Bounds on the magnetization curve of the spin-1/2 Heisenberg antiferromagnet on a bond-depleted body-centred cubic lattice, J = (1, 2/3, 1/3, 1/2)

Spins 1/2 sit on an infinite body-centred cubic lattice with 1/5 of its bonds removed. Its 3D cell has five sites (A, B1 to B4), and B1(0,0,1) is B1 shifted by (0,0,1) cells. Each cell's 16 bonds form four symmetry classes:
class 1, J₁ = 1: A–B1(0,0,1), A–B2, A–B3, A–B4 (making four-arm stars)
class 2, J₂ = 2/3: B1–B3, B1–B4(1,−1,−1), B2–B3(0,1,0), B2–B4(−1,0,−1) (making chains)
class 3, J₃ = 1/3: A–B1(1,0,1), A–B2(1,0,0), A–B3(1,0,0), A–B4(1,0,0) (making four-arm stars)
class 4, J₄ = 1/2: B1–B2, B1–B2(1,0,0), B3–B4(0,−1,0), B3–B4(1,−1,0) (making chains)
H = Σ J Sᵢ·Sⱼ − h Σ Sᶻᵢ counts each bond once, with ħ = 1. Bound the ground-state energy per site e at every h ≥ 0, and the field h* at which all spins become polarized.

Decimal bounds and ranges are rounded outwards (lower ends down, upper ends up). Gaps come from the rounded bounds.

Let c₁, c₂, c₃, c₄ be the mean of ⟨S·S⟩ over each class, and m that of ⟨Sᶻ⟩, which by site letter is m = (1/5)m(A) + (4/5)m(B). Then e = (4/5)c₁ + (8/15)c₂ + (4/15)c₃ + (2/5)c₄ − hm. A piece with total spin T has Tᶻ ≤ T, so any rising line under its levels, plotted against T, is an operator inequality in Tᶻ. Averaged over the piece's symmetry copies, it holds for these means in any state. S₁, S₂, … are a piece's spins as listed, and a sum of spins shares its letter with its quantum number.

The bond A–B1(0,0,1) has levels −3/4, 1/4 at T = 0, 1, so c₁ ≥ max[−3/4, m(A) + m(B) − 3/4].
The bond B1–B3 likewise gives c₂ ≥ max[−3/4, 2m(B) − 3/4].
The bond A–B1(1,0,1) likewise gives c₃ ≥ max[−3/4, m(A) + m(B) − 3/4].
The bond B1–B2 likewise gives c₄ ≥ max[−3/4, 2m(B) − 3/4].
(a) On the complete bipartite graph of 2 + 3 sites {A, B1, B2, B3, B2(1,0,0)}, K = S₁+S₂, L = S₃+S₄+S₅ and T = K+L give K·L = (1/2)T(T+1) − (1/2)L(L+1) − (1/2)K(K+1). Its lowest level for each T is −5/2, −1, 3/2 at T = 1/2, 3/2, 5/2, and Tᶻ averages to m(A) + 4m(B). So
  2c₁ + c₂ + c₃ + 2c₄ ≥ max[−5/2, (3/2)m(A) + 6m(B) − 13/4, (5/2)m(A) + 10m(B) − 19/4].
(b) On the four-arm star {A, B2, B3, B4, B1(0,0,1)}, K = S₂+S₃+S₄+S₅ and T = S₁+K give S₁·K = (1/2)T(T+1) − (1/2)K(K+1) − 3/8. Its lowest level for each T is −1, −3/2, 1 at T = 1/2, 3/2, 5/2, and Tᶻ averages to m(A) + 4m(B). So
  4c₁ ≥ max[−3/2, (5/2)m(A) + 10m(B) − 21/4].
(c) On the six-arm star {B1, B2, B3, A(0,0,−1), B2(1,0,0), A(−1,0,−1), B4(1,−1,−1)}, K = S₂+…+S₇ and T = S₁+K give S₁·K = (1/2)T(T+1) − (1/2)K(K+1) − 3/8. Its lowest level for each T is −1, −3/2, −2, 3/2 at T = 1/2, 3/2, 5/2, 7/2, and Tᶻ averages to 2m(A) + 5m(B). So
  c₁ + 2c₂ + c₃ + 2c₄ ≥ max[−2, 7m(A) + (35/2)m(B) − 43/4].

Minimizing e under these, with c₁ ≤ 1/4, c₂ ≤ 1/4, c₃ ≤ 1/4, c₄ ≤ 1/4, |m(A)| ≤ 1/2 and |m(B)| ≤ 1/2, gives a broken line:
h | optimal c₁, c₂, c₃, c₄ | optimal m(A), m(B) | e ≥
0 to 1/3 | −3/8, −3/4, −5/8, 1/4 | 1/8, 0 | −23/30 − (1/40)h
1/3 to 4/9 | −3/8, −3/4, −3/8, 1/8 | 3/8, 0 | −3/4 − (3/40)h
4/9 to 47/18 | −3/8, −11/26, −3/8, −21/104 | 11/52, 17/104 | −551/780 − (9/52)h
47/18 to 35/8 | −3/8, 0, −3/8, 1/16 | 0, 3/8 | −3/8 − (3/10)h
above 35/8 | 1/4, 1/4, 1/4, 1/4 | 1/2, 1/2 | 1/2 − (1/2)h
As e is concave in h, and its slope is at least −1/2, only the corners need proof, each by a positive combination of the inequalities:
  h = 0: e = (2/15)(−c₄) + (8/15)c₁ + (4/15)(c₁ + 2c₂ + c₃ + 2c₄) ≥ −1/30 − 1/5 − 8/15 = −23/30
  h = 1/3: e = (1/30)c₂ + (1/10)(c₂ − 2m(B)) + (1/15)(c₃ − m(A) − m(B)) + (3/5)c₁ + (1/5)(c₁ + 2c₂ + c₃ + 2c₄) ≥ −1/40 − 3/40 − 1/20 − 9/40 − 2/5 = −31/40
  h = 4/9: e = (1/45)(c₁ − m(A) − m(B)) + (2/15)(c₂ − 2m(B)) + (1/15)(c₃ − m(A) − m(B)) + (26/45)c₁ + (1/5)(c₁ + 2c₂ + c₃ + 2c₄) ≥ −1/60 − 1/10 − 1/20 − 13/60 − 2/5 = −47/60
  h = 47/18: e = (7/45)(c₁ − m(A) − m(B)) + (1/3)(c₂ − 2m(B)) + (1/15)(c₃ − m(A) − m(B)) + (1/10)(4c₁ + 2c₂ + 2c₃ + 4c₄ − 3m(A) − 12m(B)) + (11/45)c₁ ≥ −7/60 − 1/4 − 1/20 − 13/20 − 11/120 = −139/120
  h = 35/8: e = (7/45)(c₁ − m(A) − m(B)) + (1/3)(c₂ − 2m(B)) + (1/15)(c₃ − m(A) − m(B)) + (1/10)(4c₁ + 2c₂ + 2c₃ + 4c₄ − 5m(A) − 20m(B)) + (11/360)(8c₁ − 5m(A) − 20m(B)) ≥ −7/60 − 1/4 − 1/20 − 19/20 − 77/240 = −27/16

Trial states give upper bounds. In the cone state the spins have azimuth 0° at A, 0° at B1, 180° at B2, 180° at B3, 180° at B4, advancing by 0°, 180° and 180° per cell along the axes, and one polar angle θ. So e ≤ −(1/2) sin²θ + (1/2) cos²θ − (1/2)h cos θ, which is least at cos θ = (1/4)h, up to 1.
State 1 has all spins up: c₁ = 1/4, c₂ = 1/4, c₃ = 1/4, c₄ = 1/4 and m = 1/2, so e ≤ 1/2 − (1/2)h.

The pieces are added one at a time below. Gaps are relative to 0.500, the size of the trial energy at h = 0. The last column is what the inequalities allow once e is at most the trial energy, before that is rounded.
h | e ≥ from bonds | with (a) | with (b) | with (c) | e ≤ | gap | m over its saturated value
0 | −1.500 | −1.100 | −0.950 | −0.767 | −0.500 (cone) | 53% | ≤ 0.51
1 | −1.500 | −1.100 | −1.000 | −0.880 | −0.562 (cone) | 64% | ≤ 0.67
2 | −1.500 | −1.189 | −1.098 | −1.053 | −0.750 (cone) | 61% | ≤ 0.79
3 | −1.500 | −1.334 | −1.275 | −1.275 | −1.062 (cone) | 43% | 0.21 to 0.91
4 | −1.767 | −1.634 | −1.575 | −1.575 | −1.500 (state 1) | 15% | 0.49 to 1.00

Above h = 35/8 the lower bound equals the polarized state's energy, so h* ≤ 35/8. The cone is lower than that state up to h = 4. Small tilts εu, with u = 5, 3, −3, −3, −3 on A, B1, B2, B3, B4 and reversed with each step along the second or third axis, do better. As Σ(uᵢ − uⱼ)² is 256, 144, 256 and 144 by class, they change a cell's energy by ε²/2 times hΣSᵢuᵢ² − ΣJSᵢSⱼ(uᵢ − uⱼ)² = (61/2)h − 382/3, which is negative for h < 764/183. So 4.174 ≤ h* ≤ 4.375.